The 5dδ level of OB¹²⁺ at R = 3 bohr

An electron in ℝ³ has H = −½Δ − 8/r_A − 5/r_B in atomic units, with A and B fixed 3 apart. In ξ = (r_A+r_B)/3 and η = (r_B−r_A)/3, 5dδ has axial angular momentum m = 2, 2 nodes in ξ and no node in η. We enclose the 5dδ eigenvalue E.

Bounds are rounded outwards (lower ones down, upper ones up). Gaps and percentages come from the printed numbers, unless stated otherwise.

At R = 0 the level is the 5d state of charge 13, at −169/50. At large R, 5dδ becomes A's n = 5 parabolic state with n₁ = 2, n₂ = 0, at −32/25.

With E = −(2/9)p², 2r_Ar_B(H−E) splits into
X = −∂(ξ²−1)∂ + 4/(ξ²−1) + p²(ξ²−1) − 39ξ on ξ > 1 and Y = −∂(1−η²)∂ + 4/(1−η²) + p²(1−η²) − 9η on |η| < 1.
Let α be X's third eigenvalue, and β Y's lowest. Both grow with p, and they cancel at the p of 5dδ. So any p and λ with α ≥ λ ≥ −β prove E ≥ −(2/9)p², and the reverse inequalities prove the reverse.

For a lower bound take p = 3.21 and λ = −11.7, and put ν = 39/2p = 650/107 and x = 6.42(ξ−1). Expand in Laguerre functions, f = x e^(−x/2) Σ cₖLₖ⁽²⁾(x), whose squared norms go as the binomials C(k+2,2). X is the diagonal 12.84(k+3/2) − ν(ν−1) − 39, plus D†D with D = x d/dx + x/2 − 543/107, minus 12.84/(x+12.84). D†D is a sum of squares that link neighbouring k. The last term is −1 plus more squares, since f²x/(x+12.84) is the minimum of (f−d)² + xd²/12.84 over a second series d with coefficients dₖ. Dropping the squares that reach k ≥ 5 can only lower X + 11.7. It leaves a diagonal tail ≥ 24.3 and this form, exact in the proof and rounded here:
−39.87c₀² − 81.08c₁² − 85.13c₂² − 13.48c₃² + 172.4c₄² + (4.075c₀ + 3c₁)² + 3(3.075c₁ + 4c₂)² + 6(2.075c₂ + 5c₃)² + 10(1.075c₃ + 6c₄)² + (c₀ − d₀)² + 3(c₁ − d₁)² + 6(c₂ − d₂)² + 10(c₃ − d₃)² + 15(c₄ − d₄)² + 0.2336(d₀ − d₁)² + 0.9346(d₁ − d₂)² + 2.336(d₂ − d₃)² + 4.673(d₃ − d₄)².
Gaussian elimination, here and below on the exact form, gives the pivots 1.23 (d₀), −23.1 (c₀), 4.13 (d₁), −36.6 (c₁), 9.07 (d₂), 27.0 (c₂), 16.3 (d₃), 12.2 (c₃), 18.1 (d₄), 203 (c₄). Each negative one counts an eigenvalue under λ, and with 2 negative pivots, α ≥ −11.7.

On series Σ (2l+1)uₗPₗ⁽²⁾(η) of associated Legendre functions, Y − 11.7 has the form Σ C(l+2,4)[(2l+1)(l²+l−20.7)uₗ² + 9(l+3)(uₗ−uₗ₊₁)² + 10.3041(l+3)(l+4)(uₗ−uₗ₊₂)²/(2l+3)]. Dropping the squares that reach l ≥ 8 leaves a tail ≥ 51.3 and this symmetric 6×6 band matrix:
l | diagonal | to l+1 | to l+2 | pivot
2 | 15.66 | −45 | −44.16 | 15.7
3 | 250.9 | −270 | −240.4 | 122
4 | 1952 | −945 | −786.9 | 532
5 | 9283 | −2520 | −1997 | 3183
6 | 28360 | −5670 | – | 19090
7 | 74384 | – | – | 69021
With no negative pivot, β ≥ 11.7 and E ≥ −(2/9)(3.21)² ≥ −2.290.

For an upper bound keep every square, but set the coefficients with k ≥ 5 or l ≥ 8 to zero, which can only raise α and β. At p = 3.2, λ = −11.8 and ν = 195/32, X + 11.8 gives
−40.04c₀² − 81.72c₁² − 86.64c₂² − 16.40c₃² + 167.4c₄² + (4.094c₀ + 3c₁)² + 3(3.094c₁ + 4c₂)² + 6(2.094c₂ + 5c₃)² + 10(1.094c₃ + 6c₄)² + 15(0.09375c₄)² + (c₀ − d₀)² + 3(c₁ − d₁)² + 6(c₂ − d₂)² + 10(c₃ − d₃)² + 15(c₄ − d₄)² + 0.2344(d₀ − d₁)² + 0.9375(d₁ − d₂)² + 2.344(d₂ − d₃)² + 4.688(d₃ − d₄)² + 8.203d₄²,
with pivots 1.23 (d₀), −23.1 (c₀), 4.13 (d₁), −36.8 (c₁), 9.08 (d₂), 26.2 (c₂), 16.3 (d₃), 2.62 (c₃), 25.5 (d₄), −1131 (c₄), so α < −11.8. Y − 11.8 gives Σ C(l+2,4)[(2l+1)(l²+l−20.8)uₗ² + 9(l+3)(uₗ−uₗ₊₁)² + 10.24(l+3)(l+4)(uₗ−uₗ₊₂)²/(2l+3)], which is about −12945 at (u₂, u₃, u₄, u₅, u₆, u₇) = (200, 55, 14, 3, 1, 0). So β < 11.8 and E < −2.275.

Keeping N Laguerre and L Legendre terms, and tuning p, gives these bounds on E. The spreads are the distances between the two bounds on α, and on β, at the true p.
N | L | α spread | β spread | lower | upper | gap/(−E) | time
0 | 0 | – | – | −4.02 | none | – | 9 ms
4 | 2 | 0.2 | 11 | −2.90 | −2.22 | 30% | 10 ms
4 | 4 | 0.2 | 1 | −2.333 | −2.274 | 2.6% | 10 ms
5 | 6 | 3×10⁻⁵ | 0.006 | −2.28264 | −2.28236 | 0.012% | 10 ms
5 | 8 | 3×10⁻⁵ | 1×10⁻⁵ | −2.2823742 | −2.2823722 | 8.8×10⁻⁵% | 9 ms
6 | 10 | 2×10⁻⁷ | 1×10⁻⁸ | −2.282372954 | −2.282372942 | 5.3×10⁻⁷% | 10 ms
The first row, with no squares, solves 14p + 19.5/p − 380.25/p² = 43. With long cuts but one whole group of squares omitted, the bound is −2.87 without D†D (26% too low), −2.73 without p²(1−η²) (20% too low), −2.58 without 9(1−η) (13% too low) and −2.296 without the differences of the dₖ (0.60% too low).

Uncertified, the eigenfunctions of X and Y for 5dδ have ⟨ξ⟩ = 2.068, ⟨ξ²⟩ = 5.114, ⟨η⟩ = 0.490 and ⟨η²⟩ = 0.323. So ⟨1/r_A⟩ = (2/3)(2.068 + 0.490)/(5.114 − 0.323) = 0.356, ⟨1/r_B⟩ = (2/3)(2.068 − 0.490)/(5.114 − 0.323) = 0.220. Their unrounded values give ⟨−½Δ⟩ = 1.66 and, by the virial theorem, dE/dR = 0.21.

Stretching OB¹²⁺ in 5dδ, cuts that reach a gap of 0.01% before rounding give:
R | p | N | L | E
1.5 | 1.7 | 5 | 5 | [−2.7185, −2.7183]
3 | 3.2 | 5 | 7 | [−2.2824, −2.2823]
5 | 5.0 | 5 | 8 | [−1.9914, −1.9911]
8 | 7.5 | 5 | 10 | [−1.7781, −1.7779]
12 | 11 | 5 | 13 | [−1.6366, −1.6364]
25 | 21 | 5 | 18 | [−1.4654, −1.4653]